Cutting heptafulvene into fragments: lower bounds in the extended Hubbard model

The molecule is C₈H₈, with the SMILES C=C1C=CC=CC=C1. Its eight carbons, numbered in that order, have one π orbital each, and the eight bonds are 1–2–…–8 and 2–8. The Hamiltonian is H = −t Σ hᵢⱼ + U Σ nᵢ↑nᵢ↓ + V Σ (nᵢ − 1)(nⱼ − 1), where hᵢⱼ = Σσ (c†ᵢσ cⱼσ + h.c.) hops along a bond. Here t = 1, U = 6 and V = 1 on the bonds, so energies are in units of t.

We bound E₀, the lowest energy of this finite lattice model with eight π electrons, using interacting pieces of at most seven atoms.

Bounds are rounded outwards (lower ones down, upper ones up). Gaps and percentages come from the printed numbers.

From above, the best determinant found, which breaks spin symmetry with |n↑ − n↓| up to 0.91, gives −2.724 and a Lanczos vector of spin 0 over 4900 determinants gives E₀ ≤ −3.768, with a hopping energy of −6.66. For a lower bound, put xᵢ = nᵢ − 1 and qᵢ = xᵢ²/2. Since Σxᵢ = 0, the on-site terms equal 6Σqᵢ, and any multiple μΣxᵢ can be subtracted. If H is cut into pieces, E₀ is at least the sum of their lowest eigenvalues, each taken over all electron numbers N and spins S (Anderson's bound).

Start with the stars (an atom and its neighbours). A piece that lies inside a larger one is dropped. Each term is shared equally among those of the seven pieces that contain it. Here μ = 0. Like pieces share a row.

piece | how many | N, S | energy ≥
−h₁₂ − (1/2)(h₂₃ + h₂₈) + 6q₁ + 2(q₂ + q₃ + q₈) + x₁x₂ + (1/2)(x₂x₃ + x₂x₈) | 1 | 4, 1 | −1.3020
−(1/2)(h₂₃ + h₃₄) + 2(q₂ + q₃ + q₄) + (1/2)(x₂x₃ + x₃x₄) | 6 | 3, 1/2 | −0.7321

So E₀ ≥ −1.3020 − 6×0.7321 = −5.6946. The pieces' ground states disagree: ⟨h₂₃⟩ is 0.71 in {1, 2, 3, 8} but 1.15 in {2, 3, 4} (the symmetry-averaged trial state has 0.54), and ⟨q₃⟩ is 0.039 in {1, 2, 3, 8} but 0.129 in {2, 3, 4} (the trial state has 0.071). Moving a little of a term to the piece where it contributes the higher energy raises the sum.

The next table tunes the shares, then adds a free-electron piece that spans the whole graph (its minimum is −Σ|one-electron levels|), and then lets overlapping pieces trade terms Sᵢ·Sⱼ, xᵢxⱼ and longer hops that cancel in the sum. Each entry has its own tuned μ. A linking piece is a bond that those rings miss, with its neighbours if that makes at most six.

pieces | how many | atoms in each | equal | tuned | free piece | trades | gap/hopping energy | seconds
bonds | 8 | 2 | −9.953 | −9.889 | −7.930 | −7.930 | 62% | 0.6
stars | 7 | 3–4 | −5.695 | −4.674 | −4.674 | −4.651 | 13% | 1.1
connected triples | 9 | 3 | −6.019 | −5.064 | −5.064 | −5.056 | 19% | 1.3
heptagons with linking pieces | 2 | 4–7 | −4.329 | −3.839 | −3.839 | −3.820 | 0.78% | 82
connected sets of four | 10 | 4 | −5.762 | −4.409 | −4.409 | −4.223 | 6.8% | 4.8
bonds with all their neighbours | 7 | 4–5 | −5.422 | −4.325 | −4.325 | −4.156 | 5.8% | 3.2

For the heptagons with linking pieces, the three steps remove 87%, 0% and 3% of the equal shares' gap.

Here is a whole certificate on the heptagons with linking pieces, with the shares from the column “trades” rounded. Here μ = 0.11. One piece is left with no terms. A piece's slack is its mean in the trial state less its bound.

piece | copies | N, S | energy ≥ | slack
−h₁₂ − 0.46(h₂₃ + h₂₈) − 0.01h₃₈ + 6q₁ + 6.16q₂ + 0.13(q₃ + q₈) − 0.11x₁ − 0.1x₂ − 0.01(x₃ + x₈) + x₁x₂ + 0.65(x₂x₃ + x₂x₈) − 0.17x₃x₈ + 0.02(S₂·S₃ + S₂·S₈) + 0.1S₃·S₈ | 1 | 3, 1/2 | −0.928 | 0.040
−0.54(h₂₃ + h₂₈) − (h₃₄ + h₄₅ + h₅₆ + h₆₇ + h₇₈) + 0.01h₃₈ − 0.16q₂ + 5.87(q₃ + q₈) + 6(q₄ + q₅ + q₆ + q₇) − 0.01x₂ − 0.1(x₃ + x₈) − 0.11(x₄ + x₅ + x₆ + x₇) + 0.35(x₂x₃ + x₂x₈) + x₃x₄ + x₄x₅ + x₅x₆ + x₆x₇ + x₇x₈ + 0.17x₃x₈ − 0.02(S₂·S₃ + S₂·S₈) − 0.1S₃·S₈ | 1 | 6, 0 | −2.899 | 0.018

So E₀ ≥ −0.928 − 2.899 = −3.827. The slacks add up to 0.058, which is this certificate's gap up to rounding, and 69% of that lies in the piece on {1, 2, 3, 8}. The best entry in the table of all the cuts gives −3.820 ≤ E₀ ≤ −3.768.